Weighted clusters for a compass-type model on the simple cubic lattice, K = (1, 1)

Spins 1/2 with Pauli matrices σ = (X, Y, Z) sit on the infinite simple cubic lattice. Its 3D cell has one site (A), and A(1,0,0) is A shifted by (1,0,0) cells. Each cell's three bonds form two symmetry classes:
class 1, K₁ = 1: x-bonds A–A(1,0,0), A–A(0,1,0) (making sheets)
class 2, K₂ = 1: y-bond A–A(0,0,1) (making chains)
H = Σ K σᵞᵢσᵞⱼ counts each bond once. Here γ is the bond's own axis. Bound the ground-state energy per site, e.

Bounds are rounded outwards (lower ones down, upper ones up). Gaps and percentages come from the printed numbers.

Let k₁, k₂ be the means of ⟨σᵞσᵞ⟩ over each class. Then e = 2k₁ + k₂. A site's half of its bonds splits by axis into anticommuting sums, with norms (2, 1) at A. Their squares add, so e ≥ −√(2² + 1²) ≥ −2.2361.

Any state bounds e from above. These repeat a unit along the given cell vectors, perhaps with commuting or disjoint gates on top, so that interval arithmetic can evaluate them on the infinite lattice.
optimized unit | repeated by | e ≤
two unentangled spins | (1,1,0) (1,−1,0) (0,0,1) | −2 + 10⁻⁶
two spins with 6 commuting gates exp(−iθSᶻSᶻ), one a bond, in local axes | (1,1,0) (1,−1,0) (0,0,1) | −2.0620
one 16-site cluster | (2,−1,−1) (1,2,1) (0,2,−2) | −2.0392
one 16-site cluster joined by four 4-site gates | (2,2,0) (2,−1,1) (1,−1,−2) | −2.0586

For Anderson's cluster bound, spread one cell's total couplings, 2 for k₁ and 1 for k₂, over the matching terms in a cluster, to make an operator W. Averaged over its symmetry copies, ⟨W⟩ = e in the ground state, so e ≥ λ for its lowest eigenvalue λ. The weights can be tuned, and other terms added with weights that cancel over equivalent places, since neither changes that average. These are six of 43 clusters tried with tuned weights, each the best trade-off of bound and simplicity in its size range, except V, picked as a weaker contrast:
I, a square with one of its 16 neighbours: A, A(1,0,0), A(1,0,1), A(0,0,1), A(−1,0,0)
II, A with four of its six neighbours and two further sites: A, A(−1,0,0), A(0,0,1), A(0,0,−1), A(1,0,0), A(−1,0,1), A(−1,0,−1)
III, a class-1 bond with six of its ten neighbours: A, A(1,0,0), A(−1,0,0), A(2,0,0), A(0,0,1), A(0,0,−1), A(1,0,1), A(1,0,−1)
IV, a hexagon with five of its 20 neighbours: A, A(1,0,0), A(1,1,0), A(1,1,1), A(0,1,1), A(0,0,1), A(0,1,0), A(1,0,1), A(0,1,2), A(0,0,2), A(1,1,2)
V, A with its six neighbours and four further sites: A, A(0,0,1), A(0,0,−1), A(1,0,0), A(−1,0,0), A(0,1,0), A(0,−1,0), A(1,1,0), A(1,−1,0), A(−1,1,0), A(−1,−1,0)
VI, a hexagon with eight of its 20 neighbours: A, A(1,0,0), A(1,1,0), A(1,1,1), A(0,1,1), A(0,0,1), A(0,1,0), A(1,0,1), A(1,0,−1), A(0,1,2), A(0,0,−1), A(0,0,2), A(1,1,−1), A(1,1,2)

The table has certified lower bounds on e, with the number of free weights in brackets. The gap is from a row's best bound to the best trial state's energy, relative to that energy's magnitude, 2.0620.
cluster | sites | bonds by class | equal weights | tuned weights | added pair terms | added four-site terms | gap | seconds
I | 5 | 3+2 | −2.1647 | −2.1548 (3) | −2.1548 (15) | −2.1548 (36) | 4.5% | 0.2
II | 7 | 4+4 | −2.1190 | −2.0962 (3) | −2.0962 (18) | −2.0950 (123) | 1.6% | 0.6
III | 8 | 5+4 | −2.1164 | −2.0962 (2) | −2.0962 (9) | −2.0950 (42) | 1.6% | 0.9
IV | 11 | 10+7 | −2.1025 | −2.0752 (8) | −2.0752 (78) | not run | 0.64% | 41
V | 11 | 12+2 | −2.5352 | −2.2361 (1) | −2.1358 (9) | −2.1358 (81) | 3.6% | 2
VI | 14 | 12+10 | −2.0880 | −2.0696 (5) | −2.0675 (60)* | not run | 0.27% | 62
A * marks a search that stopped early. On VI, tuned weights close 71% of the gap from −2.0880 and added pair terms 8.1%. The 8 sites of III beat the 11 of V by 0.0408.

Number the sites of IV from 1 to 11. Each row's terms share its weight evenly.
for | terms | equal weight | mean in a ground state of that W | tuned weight
k₁ | 1–2, 2–3 | 0.4 | −0.961 | 0.01
k₁ | 1–7, 3–7 | 0.4 | −0.960 | 0.12
k₁ | 4–5, 5–6 | 0.4 | −0.916 | 1.66
k₁ | 4–8, 6–8 | 0.4 | −0.932 | 0.06
k₁ | 9–10, 9–11 | 0.4 | −0.950 | 0.15
k₂ | 1–6, 3–4 | 2/7 | −0.204 | 0.25
k₂ | 2–8 | 1/7 | −0.201 | 0
k₂ | 4–11, 6–10 | 2/7 | −0.249 | 0.25
k₂ | 5–7 | 1/7 | −0.204 | 0.25
k₂ | 5–9 | 1/7 | −0.195 | 0.25
Equal weights let k₁ be −0.961 on 1–2 but −0.916 on the equivalent 4–5. Tuning gives these two terms the weights 0.0050 and 0.83, and both means become −0.952 in a mixture of the tuned W's lowest states. With these rounded weights, interval Cholesky factorization proves W ≥ −2.0753, so e ≥ −2.0753. The table's −2.0752 comes from a separate certificate, with the weights tuned to seven decimals.

The best lower bound is the table's entry for VI with added pair terms, whose certificate isn't printed. So −2.0675 ≤ e ≤ −2.0620, which is 0.0620 to 0.0675 below the unentangled state's −2. Diagonalizing 16 sites with periods (2,−1,−1) (1,2,1) (0,2,−2) gives an uncertified −2.0634.
uncertified mean | optimum of cluster VI | best trial state | difference × coefficient in e
k₁ | −0.9603 | −0.9695 | −0.0184
k₂ | −0.1467 | −0.1231 | 0.0236
The last column adds up to 0.0052, which differs from cluster VI's gap of 0.0055 as its optimum's means are only approximate.

Retuning cluster IV, without added terms, at other values of K₂ gives these bounds, beside its uncertified means:
K₂ | e ≥ | k₁ | k₂
0.25 | −2.0041 | −1.00 | −0.03
0.5 | −2.0169 | −0.99 | −0.07
0.75 | −2.0398 | −0.98 | −0.11
1.25 | −2.1268 | −0.91 | −0.25
1.5 | −2.1999 | −0.84 | −0.34
2 | −2.4363 | −0.61 | −0.61
Used as a trial state at another K₂, the original ground state has energy e + (k₂)(K₂ − 1), which can't be below that row's bound. Since e ≤ −2.0620, K₂ = 1.25 gives k₂ ≥ (−2.1268 + 2.0620)/0.25 ≥ −0.260 and K₂ = 0.5 gives k₂ ≤ (−2.0169 + 2.0620)/(−0.5) ≤ −0.090.